A moment hierarchy for spins 1/2 on a polyhedron of 4 triangles, 4 quadrilaterals, 4 pentagons and 4 hexagons

All 22 sites have spin s = 1/2. H = Σ J Sᵢ·Sⱼ over 36 bonds:
J = 1 on the path 1–2–…–22, 1–5, 1–10, 2–13, 3–13, 4–16, 5–9, 6–16, 7–22, 8–22, 10–19, 11–18, 12–14, 15–18, 17–21, 20–22
It has 4,194,304 states and 8 site symmetries. Enclose its ground-state energy E₀.

Bounds are rounded outwards (lower ones down, upper ones up). Gaps and percentages come from the printed bounds.

Luttinger–Tisza. As a matrix, J + diag(μ) ⪰ 0 for μ = 2.88 on {1,4,6,9,11,15,17,19}, 1.54 on {2,3,7,8,12,14,20,21}, 3.76 on {5,18}, 4.01 on {10,16} and 3.07 on {13,22}. Then H + ½Σ μSᵢ² is a sum of squares, and E₀ ≥ −½Σ μ s(s+1) = −½(8×2.88×0.75 + 8×1.54×0.75 + 2×3.76×0.75 + 2×4.01×0.75 + 2×3.07×0.75) ≥ −21.390. With s² instead, unentangled states have ⟨H⟩ ≥ −7.130.

Or split H into solvable pieces and their symmetry images, and add up the minima. S(A) sums the spins on the sites A:
  S₁·S(2,5,10) ≥ −(1/2)×(3/2 + 1) = −1.25 [8 images]
  0.5 S(2,3,13)² ≥ 0.5×(1/2)×(3/2) = 0.375; likewise S(7,8,22)², S(12,13,14)² and S(20,21,22)²
Subtract the squares' s(s+1) terms, 6×0.75 = 4.5. So E₀ ≥ −8×1.25 + 4×0.375 − 4.5 = −13. Luttinger–Tisza's optimum would make S₁·S(2,5,10) ≈ −2.16, below its minimum.

Singlets on 1–10, 2–3, 4–16, 5–6, 7–22, 8–9, 11–18, 12–13, 14–15, 17–21, 19–20 give E₀ ≤ −11×0.75 = −8.25.

Matrix-product states of spin 1 keeping 10, 30, 100 and 300 multiplets (9 s) certify E₀ ≤ −10.806, −11.074, −11.107 and −11.108. From below, minimize ⟨H⟩ over moments that obey ⟨O†O⟩ ≥ 0 for O in a growing span of operators, and two commutator conditions that any ground state meets. Quadratics are Sᵢ·Sⱼ, Sᵢ×Sⱼ and the symmetric traceless tensors SᵢᵃSⱼᵇ. Gaps are relative to the best trial energy, −11.108:
  the identity and the 22 spins, which is Luttinger–Tisza with the best μ (40 moments, <0.1 s): E₀ ≥ −21.352, gap 92%
  + quadratics on the 36 bonds (279 moments, 0.2 s): E₀ ≥ −12.305, gap 11%
  + quadratics on 100 pairs within distance 2 (1473 moments, 3 s): E₀ ≥ −11.939, gap 7.5%
  + ⟨[H, Sᵢ·Sⱼ×Sₖ]⟩ = 0 on connected sites (1473 moments, 2 s): E₀ ≥ −11.937, gap 7.5%
  + ⟨[O†, [H, O]]⟩ ≥ 0 on bonds (1473 moments, 3 s): E₀ ≥ −11.811, gap 6.3%
  + Sᵢ(Sⱼ·Sₖ) and Sᵢ·Sⱼ×Sₖ on connected sites (5499 moments, 48 s): E₀ ≥ −11.395, gap 2.6%
So −0.5180 ≤ E₀/22 ≤ −0.5049. Entanglement gains at least −7.13 + 11.108 = 3.978, and the enclosure's width, 0.287, is 7.2% of that.

The quadratics gain 9.413 in reaching −11.939. That bound falls to −12.019 (under 1% of the gain lost) without Sᵢ·Sⱼ, falls to −12.283 (4% of the gain lost) without Sᵢ×Sⱼ and falls to −11.953 (under 1% of the gain lost) without the tensors.

Uncertified mean ⟨Sᵢ·Sⱼ⟩ in the last relaxation (trial state in brackets), for 64 of the 231 pairs:
  distance 1: −0.479 (−0.510) on 8 pairs like 1–2, −0.309 (−0.301) on 8 pairs like 1–5, −0.331 (−0.314) on 8 pairs like 1–10, −0.034 (0.117) on 4 pairs like 2–3, −0.289 (−0.323) on 8 pairs like 2–13
  distance 2: −0.046 (−0.093) on 8 pairs like 1–3, 0.088 (0.098) on 4 pairs like 1–4
  distance 3: −0.069 (−0.119) on 8 pairs like 1–7
  distance 4: 0.085 (0.102) on 4 pairs like 1–15
  distance 5: −0.011 (0.109) on 4 pairs like 2–21
The pieces' gap of 17% arises as the trial state's unrounded correlations give S₁·S(2,5,10) ≈ −1.12 against −1.25 and 0.5 S(2,3,13)² ≈ 0.60 against 0.375.

With ⟨H⟩ at most the trial energy, quadratics and commutators certify that in any ground state ⟨Sᵢ·Sⱼ⟩, averaged over the 4 pairs like 2–3, is in [−0.433, 0.2], which leaves its sign open. Likewise S(S+1) ≤ 9.1, so the total spin is at most 2.